Bound states of a network with four attractive vertices and one lead

The wires are AI, DE, FH, GJ, HI of length 1; AB, BC, CD, CF, EG of length 2. A half-infinite lead starts at F. A continuous ψ has the energy ∫ψ′² + Σαψ(vertex)², with α = −1 at A and I; α = −1/2 at E and H; α = 0 at C and F; α = 1 at D and G; α = 2 at B and J. Count the levels λ = −κ² below the continuum, and bound them.

Bounds on λ and κ are rounded outwards (lower ones down, upper ones up), and for the supersolution κ coth κℓ is rounded down and κ/sinh κℓ up. Percentages come from the printed bounds, and are rounded up.

For given vertex values, named after the vertices, the least energy is approached with ψ linear on the wires and nearly constant on the leads:

A²/2 + 3B² + 3C²/2 + 5D²/2 + E² + 3F²/2 + 5G²/2 + 3H²/2 + I² + 3J² − AB − 2AI − BC − CD − CF − 2DE − EG − 2FH − 2GJ − 2HI
= 3(J − G/3)² + (13/6)(G − 3E/13)² + (23/26)(E − 26D/23)² + (63/46)(D − 23C/63)² + (1/2)(A − B − 2I)² + (5/2)(B − C/5 − 2I/5)² + (767/630)(C − 315F/767 − 126I/767)² + (993/767)(F − 767H/993 − 21I/331)² + (1445/1986)(H − 2112I/1445)² − (4324/1445)I².

With one negative square, there is exactly one negative level.

Cutting every wire at its midpoint lowers all levels, and forcing ψ = 0 at a vertex's neighbours raises the lowest. Either way, each attractive vertex is left at the centre of a star, whose κ solves one equation.

vertex | cut star | pinned star
A | κ[tanh(κ/2) + tanh(κ)] = 1, κ ≤ 0.888 | unbound: Σ1/ℓ = 3/2 ≥ 1
E | κ[tanh(κ/2) + tanh(κ)] = 1/2, κ ≤ 0.602 | unbound: Σ1/ℓ = 3/2 ≥ 1/2
H | κ[2 tanh(κ/2)] = 1/2, κ ≤ 0.723 | unbound: Σ1/ℓ = 2 ≥ 1/2
I | κ[2 tanh(κ/2)] = 1, κ ≤ 1.044 | unbound: Σ1/ℓ = 2 ≥ 1

So λ₁ ≥ −1.09. No pinned star binds, though the network does.

For given vertex values, the least energy plus κ²∫ψ² is a quadratic form. Its matrix Q has the diagonal α + κ×(leads) + Σκ coth κℓ and the off-diagonals −κ/sinh κℓ. At κ = 0.77, (κ coth κℓ, κ/sinh κℓ) is (1.190, 0.908) for ℓ = 1; (0.844, 0.347) for ℓ = 2. Rounded down and applied to (46, 5, 3, 1, 1, 10, 1, 29, 50, 1), Q gives

A: 1.034×46 − 0.347×5 − 0.908×50 = 0.429
B: 3.688×5 − 0.347×(46 + 3) = 1.437
C: 2.532×3 − 0.347×(5 + 1 + 10) = 2.044
D: 3.034×1 − 0.347×3 − 0.908×1 = 1.085
E: 1.534×1 − 0.908×1 − 0.347×1 = 0.279
F: 2.804×10 − 0.347×3 − 0.908×29 = 0.667
G: 3.034×1 − 0.347×1 − 0.908×1 = 1.779
H: 1.880×29 − 0.908×(10 + 50) = 0.04
I: 1.380×50 − 0.908×(46 + 29) = 0.9
J: 3.190×1 − 0.908×1 = 2.282

Such a positive vector with no negative row (a supersolution) makes Q positive semidefinite, so λ₁ ≥ −0.5929. In general Q has one negative pivot for each level below −κ². Take the pivots from A to J.

At κ = 0.759 they are 1.02, 3.55, 2.47, 2.97, 1.24, 2.73, 2.92, 1.57, 0.00045, 2.90, and at 0.758 the negative one is I's −0.0028, so −0.5761 ≤ λ₁ ≤ −0.5745.

Against that upper bound, κ² of the deepest cut star overstates the binding energy by at most 90%, and the supersolution, with κ set just above the numerical ground state's, overstates it by at most 3.3%.

With R the inverse of the zero-energy form's matrix, changing one α by −1/Rᵥᵥ makes that form singular, and a level passes through zero.

vertex | α | Rᵥᵥ | the count becomes
A | −1 | 57/188 | 2 for α < −245/57 ≈ −4.30
B | 2 | 0.3494 | 2 for α < about −0.862
C | 0 | 0.9470 | 2 for α < about −1.06
D | 1 | 161/188 | 2 for α < −27/161 ≈ −0.168
E | −1/2 | 2.225 | 2 for α < about −0.949
F | 0 | 1.117 | 2 for α < about −0.895
G | 1 | 627/1081 | 2 for α < −454/627 ≈ −0.724
H | −1/2 | 714/1081 | 2 for α < −719/357 ≈ −2.01
I | −1 | −0.3342 | 0 for α ≥ about 1.99
J | 2 | 430/1081 | 2 for α < −221/430 ≈ −0.514